Four estimates tested against bounds for two bosons and an impurity on a star with three arms

The bonds ⟨ij⟩ are 1–2, 1–3, 1–4. Two bosons hop with amplitude −t and an impurity with −t′. Two bosons on one site have energy U, and each boson on the impurity's site adds V. On which side of the lowest eigenvalue E₀ do the usual estimates from three moments of a state φ fall?
  (a) t = 2; t′ = 2; U = 12; V = −1; φ is built from a configuration of lowest energy
  (b) t = 1; t′ = 1; U = 2; V = −2; φ is built from a configuration of lowest energy

Bounds are rounded outwards (lower ones down, upper ones up), while estimates and Ritz values are rounded to the nearest. Percentages come from the rounded numbers as printed.

(a) Let ψ depend on the particles' sites, in the order named. No off-diagonal element is positive, so by Perron–Frobenius some ground state is nonnegative and has every symmetry. Up to the site permutations (2 3 4) and (2 3), and exchanging the bosons, the amplitudes (with their weights) are ψ₁ on [1,1,1] (1), ψ₂ on [1,1,2] (3), ψ₃ on [1,2,1] (6), ψ₄ on [1,2,2] (6), ψ₅ on [1,2,3] (12), ψ₆ on [2,2,1] (3), ψ₇ on [2,2,2] (3), ψ₈ on [2,2,3] (6), ψ₉ on [2,3,1] (6), ψ₁₀ on [2,3,2] (12), ψ₁₁ on [2,3,4] (6). The weight w counts the configurations that share an amplitude. H is symmetric for the squared norm Σ wψ², and ⟨H⟩ = Σ wψ(Hψ)/Σ wψ². On the amplitudes, H acts as
  (Hψ)₁ = 10ψ₁ − 6ψ₂ − 12ψ₃
  (Hψ)₂ = −2ψ₁ + 12ψ₂ − 4ψ₄ − 8ψ₅
  (Hψ)₃ = −2ψ₁ − ψ₃ − 2ψ₄ − 4ψ₅ − 2ψ₆ − 4ψ₉
  (Hψ)₄ = −2ψ₂ − 2ψ₃ − ψ₄ − 2ψ₇ − 4ψ₁₀
  (Hψ)₅ = −2ψ₂ − 2ψ₃ − 2ψ₈ − 2ψ₁₀ − 2ψ₁₁
  (Hψ)₆ = −4ψ₃ + 12ψ₆ − 2ψ₇ − 4ψ₈
  (Hψ)₇ = −4ψ₄ − 2ψ₆ + 10ψ₇
  (Hψ)₈ = −4ψ₅ − 2ψ₆ + 12ψ₈
  (Hψ)₉ = −4ψ₃ − 4ψ₁₀ − 2ψ₁₁
  (Hψ)₁₀ = −2ψ₄ − 2ψ₅ − 2ψ₉ − ψ₁₀
  (Hψ)₁₁ = −4ψ₅ − 2ψ₉

φ = (0, 0, 1, 0, 0, 0, 0, 0, 0, 0, 0) has Hφ = (−12, 0, −1, −2, −2, −4, 0, 0, −4, 0, 0) and H²φ = (−108, 48, 61, 4, 2, −44, 16, 16, 4, 16, 16). Its means of H, H² and H³ are −6/6, 366/6, 1266/6, so its energy is η = −1, with variance σ² = 60 and third central moment κ = 392. In the span of φ and Hφ, the Ritz values are η + y ± √(y² + σ²) with y = κ/(2σ²), here 34/15 ± √(2401/225 + 60) ≈ −6.140, 10.673, and φ's squared overlap with the lower state is p = [1 + y/√(y² + σ²)]/2 ≈ 0.694.

For any positive ψ, the lowest level is a weighted average of the entry-by-entry ratios Hψ/ψ, as the overlap of ψ with that nonnegative ground state shows. So the least ratio is a lower bound (Barta), while ⟨H⟩ is an upper bound. ψ = (45, 23, 60, 36, 31, 14, 9, 8, 43, 27, 23) gives Hψ = (−408, −206, −546, −328, −282, −122, −82, −56, −394, −247, −210), with ratios of about −9.07, −8.96, −9.1, −9.11, −9.10, −8.71, −9.11, −7, −9.16, −9.15, −9.13. The least gives E₀ ≥ −394/43 ≥ −9.1628, and ⟨H⟩ = (−18360 − 14214 − 196560 − 70848 − 104904 − 5124 − 2214 − 2688 − 101652 − 80028 − 28980)/(2025 + 1587 + 21600 + 7776 + 11532 + 588 + 243 + 384 + 11094 + 8748 + 3174) ≤ −9.0990.

Hence −9.1628 ≤ E₀ ≤ −9.0990, a gap of 0.79% of the trial energy's depth below the best unsymmetrized configuration (at −1). Numerically (uncertified) E₀ ≈ −9.1007, so the lower bound has 97% of the slack.

Set against that enclosure, the estimates from φ (with the Ritz values and p unrounded) are
  Weinstein, η − σ: −8.746, above E₀
  Temple, η − σ²/(β − η) with the upper Ritz value for β: −6.140, above E₀
  Davidson, which multiplies the lower Ritz value's gain on η by 2 − p: −7.711, above E₀
  connected moments, η − σ⁴/κ: −10.184, below E₀
Temple's formula has returned the lower Ritz value, an upper bound: it needs a β that is at most the second level. Weinstein's interval η ± σ always holds some level, but here not the lowest.

(b) Now
  (Hψ)₁ = −2ψ₁ − 3ψ₂ − 6ψ₃
  (Hψ)₂ = −ψ₁ + 2ψ₂ − 2ψ₄ − 4ψ₅
  (Hψ)₃ = −ψ₁ − 2ψ₃ − ψ₄ − 2ψ₅ − ψ₆ − 2ψ₉
  (Hψ)₄ = −ψ₂ − ψ₃ − 2ψ₄ − ψ₇ − 2ψ₁₀
  (Hψ)₅ = −ψ₂ − ψ₃ − ψ₈ − ψ₁₀ − ψ₁₁
  (Hψ)₆ = −2ψ₃ + 2ψ₆ − ψ₇ − 2ψ₈
  (Hψ)₇ = −2ψ₄ − ψ₆ − 2ψ₇
  (Hψ)₈ = −2ψ₅ − ψ₆ + 2ψ₈
  (Hψ)₉ = −2ψ₃ − 2ψ₁₀ − ψ₁₁
  (Hψ)₁₀ = −ψ₄ − ψ₅ − ψ₉ − 2ψ₁₀
  (Hψ)₁₁ = −2ψ₅ − ψ₉

φ = (1, 0, 0, 0, 0, 0, 0, 0, 0, 0, 0) has Hφ = (−2, −1, −1, 0, 0, 0, 0, 0, 0, 0, 0) and H²φ = (13, 0, 4, 2, 2, 2, 0, 0, 2, 0, 0). Its means of H, H² and H³ are −2, 13, −50, so η = −2, with σ² = 9 and κ = 12. The Ritz values are −4/3 ± √(4/9 + 9) ≈ −4.407, 1.740, and p ≈ 0.608.

ψ = (58, 18, 33, 20, 12, 11, 12, 5, 15, 11, 7) gives Hψ = (−368, −110, −209, −125, −74, −66, −75, −25, −95, −69, −39), with ratios of about −6.34, −6.11, −6.33, −6.25, −6.17, −6, −6.25, −5, −6.33, −6.27, −5.57. The least gives E₀ ≥ −184/29 ≥ −6.3449, and ⟨H⟩ = (−21344 − 5940 − 41382 − 15000 − 10656 − 2178 − 2700 − 750 − 8550 − 9108 − 1638)/(3364 + 972 + 6534 + 2400 + 1728 + 363 + 432 + 150 + 1350 + 1452 + 294) ≤ −6.2632.

Hence −6.3449 ≤ E₀ ≤ −6.2632, a gap of 1.9% of the trial energy's depth below the best unsymmetrized configuration (at −2). Numerically E₀ ≈ −6.2681, so the lower bound has 94% of the slack.

Set against that enclosure, the estimates from φ (with the Ritz values and p unrounded) are
  Weinstein: −5.000, above E₀
  Temple: −4.407, above E₀
  Davidson: −5.349, above E₀
  connected moments: −8.750, below E₀